Bottom of the lowest band, from local energies, in an orthorhombic lattice with space group Pmmm

A particle in the infinite continuum has H = −∇² + V, where

V = 0.2 C₁ + 0.2 C₂ + 0.2 C₃
C₁ = cos y
C₂ = cos x cos y
C₃ = cos x cos z

The coordinates are the phases bᵢ·r of the cell's reciprocal basis, so ∇² = ∂x² + 1.5∂y² + 2∂z², with energies in units of ħ²b₁²/2m. Reciprocal vectors G = (h, j, l) have integer entries, and |G|² = h² + 1.5j² + 2l². Bound the least energy E₀, which is measured from V's mean.

Bounds and percentage ranges are rounded outwards (lower limits down, upper ones up). Percentages come from the printed numbers.

Term by term, V ≥ v = −(0.2×1 + 0.2×1 + 0.2×1) = −0.6. To improve on E₀ ≥ −0.6, write H = (∇ + ∇S)†·(∇ + ∇S) + ε, with S real and periodic. Here ε = V + ∇²S − |∇S|² is the local energy of exp(−S). The first term is nonnegative and annihilates exp(−S), so min ε ≤ E₀ ≤ max ε (Barta).

Build S from C₁, C₂ and C₃. Each symmetrized wave C below has −∇²C = tC, so its coefficient in ∇Cᵢ·∇Cⱼ is that in CᵢCⱼ times (tᵢ + tⱼ − t)/2.

wave | t | size at most
C₁ | 1.5 | 1
C₂ | 2.5 | 1
C₃ | 3 | 1
C₄ = cos x | 1 | 1
C₅ = cos y cos z | 3.5 | 1
C₆ = cos 2x | 4 | 1
C₇ = cos x cos y cos z | 4.5 | 1
C₈ = cos 2y | 6 | 1
C₉ = cos x cos 2y | 7 | 1
C₁₀ = cos 2x cos y cos z | 7.5 | 1
C₁₁ = cos 2z | 8 | 1
C₁₂ = cos 2x cos 2y | 10 | 1
C₁₃ = cos 2x cos 2z | 12 | 1

C₁² = 1/2 + (1/2) C₈, so |∇C₁|² = 3/4 − (3/4) C₈
C₁C₂ = (1/2) C₄ + (1/2) C₉, so ∇C₁·∇C₂ = (3/4) C₄ − (3/4) C₉
C₁C₃ = C₇, so ∇C₁·∇C₃ = 0
C₂² = 1/4 + (1/4) C₆ + (1/4) C₈ + (1/4) C₁₂, so |∇C₂|² = 5/8 + (1/8) C₆ − (1/8) C₈ − (5/8) C₁₂
C₂C₃ = (1/2) C₅ + (1/2) C₁₀, so ∇C₂·∇C₃ = (1/2) C₅ − (1/2) C₁₀
C₃² = 1/4 + (1/4) C₆ + (1/4) C₁₁ + (1/4) C₁₃, so |∇C₃|² = 3/4 + (1/4) C₆ − (1/4) C₁₁ − (3/4) C₁₃

For S = s₁C₁ + s₂C₂ + s₃C₃, ε has mean −0.75 s₁² − 0.625 s₂² − 0.75 s₃², and its terms include C₁ times 0.2 − 1.5 s₁, C₂ times 0.2 − 2.5 s₂ and C₃ times 0.2 − 3 s₃.

The coefficients 2/15, 0.08 and 1/15 would make ∇²S cancel V. Tuned for a term-by-term estimate, S = 0.13 C₁ + 0.08 C₂ + 0.067 C₃ gives
ε = −0.02004175 + 0.005 C₁ − 0.001 C₃ − 0.0156 C₄ − 0.00536 C₅ − 0.00192225 C₆ + 0.013475 C₈ + 0.0156 C₉ + 0.00536 C₁₀ + 0.00112225 C₁₁ + 0.004 C₁₂ + 0.00336675 C₁₃.
The waves add up to at most 0.07181 in size, so E₀ ≥ −0.0919.

Tuned for the true minimum, S = 0.11 C₁ + 0.085 C₂ + 0.066 C₃ gives
ε = −0.016857625 + 0.035 C₁ − 0.0125 C₂ + 0.002 C₃ − 0.014025 C₄ − 0.00561 C₅ − 0.001992125 C₆ + 0.009978125 C₈ + 0.014025 C₉ + 0.00561 C₁₀ + 0.001089 C₁₁ + 0.004515625 C₁₂ + 0.003267 C₁₃.
At (0, π/2, π/2), ε ≈ −0.0657, and subdivision proves −0.0681 ≤ ε ≤ 0.050 everywhere.

Since min ε is concave in S, it can be maximized numerically, and then proved by subdivision. The listed waves join S in order of their terms' sizes in the last ε above. The shortfall is measured from the upper end of −0.020766 ≤ E₀ ≤ −0.020765, which Ritz's method and a Schur complement give in 754 fully symmetric functions (the ground state is positive, so it has that symmetry).

waves in S | rounded coefficients of C₁, C₂, C₃ | E₀ ≥ | relative shortfall | time
C₁, C₂ and C₃ | 0.10, 0.085, 0.066 | −0.0673 | 224% | 63 ms
+ C₄, C₉ | 0.12, 0.075, 0.066 | −0.0420 | 102% | 0.1 s
+ C₅, C₈, C₁₀ | 0.13, 0.078, 0.066 | −0.0299 | 44% | 0.1 s
+ C₆, C₇, C₁₁, C₁₂, C₁₃ | 0.13, 0.079, 0.067 | −0.0235 | 13% | 0.7 s
+ 13 more from the previous row's ε | 0.13, 0.079, 0.067 | −0.02100 | 1.1% | 1.6 s

Add one wave to C₁, C₂ and C₃ and optimize again, for six of the ten others. C₄ with a rounded coefficient of −0.029 gives E₀ ≥ −0.0423 (removing 54% of the shortfall), C₈ with 0.0044 gives −0.0481 (41%), C₉ with 0.0041 gives −0.0441 (50%) and C₁₂ with 0.0017 gives −0.0541 (28%). C₅ and C₁₀ each remove little or nothing.

Second-order perturbation theory gives −0.2²×(1/2)/1.5 − 0.2²×(1/4)/2.5 − 0.2²×(1/4)/3 ≈ −0.020667, which is provably too high, by 0.47% to 0.48% of |E₀|.